A particle in a wavy disc with the harmonics 3 and 5

A hard wall follows (1.5ρ cos t, ρ sin t), with ρ = 1 + 0.1 cos 3t + 0.05 cos 5t. Bound the lowest eigenvalue λ of the continuum −∇² inside.

Bounds, including those on the sums u and v, are rounded outwards (lower ones down, upper ones up). Percentages come from the printed bounds.

The area is 1.509375π, so Faber–Krahn gives λ ≥ 3.831. In polar coordinates, these two sums solve −∇²ψ = k²ψ exactly, for k = 2.03 and 2.11:

u = J₀(2.03r) − 0.13 J₁(2.03r) cos θ + 0.56 J₂(2.03r) cos 2θ + 0.22 J₃(2.03r) cos 3θ + 0.11 J₄(2.03r) cos 4θ + 2.9 J₅(2.03r) cos 5θ
v = J₀(2.11r) − 0.13 J₁(2.11r) cos θ + 0.42 J₂(2.11r) cos 2θ + 0.18 J₃(2.11r) cos 3θ − 0.23 J₄(2.11r) cos 4θ + 2.1 J₅(2.11r) cos 5θ

Along the part of the wall that symmetry doesn't repeat, with each term rounded to three decimals and left out if that gives zero:

t | r, θ | u on the wall | v on the wall
0° | 1.725, 0.0° | −0.380 − 0.018 + 0.257 + 0.085 + 0.023 + 0.234 = 0.201 | −0.395 − 0.010 + 0.184 + 0.073 − 0.052 + 0.196 = −0.004
15° | 1.595, 10.1° | −0.330 − 0.031 + 0.253 + 0.066 + 0.014 + 0.108 = 0.080 | −0.358 − 0.025 + 0.186 + 0.057 − 0.032 + 0.092 = −0.080
30° | 1.332, 21.1° | −0.144 − 0.053 + 0.195 + 0.025 + 0.001 − 0.021 = 0.003 | −0.189 − 0.049 + 0.149 + 0.022 − 0.003 − 0.018 = −0.088
45° | 1.140, 33.7° | 0.048 − 0.058 + 0.090 − 0.008 − 0.004 − 0.039 = 0.029 | −0.056 + 0.070 − 0.007 + 0.010 − 0.034 = −0.017
60° | 1.060, 49.1° | 0.138 − 0.048 − 0.031 − 0.029 − 0.005 − 0.012 = 0.013 | 0.090 − 0.047 − 0.024 − 0.026 + 0.011 − 0.010 = −0.006
75° | 1.018, 68.1° | 0.186 − 0.028 − 0.148 − 0.028 + 0.022 = 0.004 | 0.140 − 0.027 − 0.117 − 0.025 + 0.019 = −0.010
90° | 1.000, 90.0° | 0.207 − 0.201 + 0.004 = 0.010 | 0.161 − 0.158 − 0.009 = −0.006
105° | 1.064, 111.9° | 0.132 + 0.027 − 0.157 + 0.031 − 0.028 = 0.005 | 0.085 + 0.027 − 0.122 + 0.028 − 0.024 = −0.006
120° | 1.232, 130.9° | −0.048 + 0.042 − 0.036 + 0.040 − 0.008 + 0.023 = 0.013 | −0.096 + 0.040 − 0.028 + 0.036 + 0.019 + 0.020 = −0.009
135° | 1.410, 146.3° | −0.210 + 0.042 + 0.104 + 0.012 − 0.009 + 0.100 = 0.039 | −0.251 + 0.038 + 0.078 + 0.011 + 0.021 + 0.085 = −0.018
150° | 1.452, 158.9° | −0.242 + 0.043 + 0.201 − 0.030 + 0.001 + 0.031 = 0.004 | −0.281 + 0.038 + 0.152 − 0.026 − 0.003 + 0.026 = −0.094
165° | 1.349, 169.9° | −0.159 + 0.055 + 0.248 − 0.050 + 0.008 − 0.054 = 0.048 | −0.203 + 0.050 + 0.189 − 0.044 − 0.020 − 0.046 = −0.074
180° | 1.275, 180.0° | −0.091 + 0.062 + 0.256 − 0.051 + 0.009 − 0.066 = 0.119 | −0.138 + 0.058 + 0.197 − 0.045 − 0.022 − 0.057 = −0.007

A fine grid with a bound on the second derivative proves u ≥ 0.0025 and v ≤ −0.0033 on the whole wall. As v(0) = 1, a nodal domain of v lies inside, so λ ≤ 2.11² = 4.4521. If u were negative somewhere inside, that nodal domain would have the level 2.03², and so by Faber–Krahn an area of at least 1.403π. For r ≤ 0.35, |Jₘ(x)| ≤ (x/2)ᵐ/m! gives u ≥ J₀(0.7105) − 0.084 > 0. The remaining area 1.386875π is too small. So u is positive, and by Barta λ ≥ 2.03² = 4.1209. Linear programs for the coefficients, which must leave a margin for the gaps in the grid, give:

highest order | lower | upper | gap/upper | time
0 | 1.94 | 5.80 | 67% | 0.1 s
1 | 2.28 | 5.79 | 61% | 0.3 s
2 | 3.72 | 4.78 | 22% | 0.5 s
4 | 3.87 | 4.63 | 16% | 0.6 s
7 | 4.14 | 4.40 | 5.9% | 0.8 s
11 | 4.238 | 4.315 | 1.8% | 1.1 s
17 | 4.258 | 4.296 | 0.88% | 1.7 s

The best lower bound, 4.258, beats Faber–Krahn by 11%.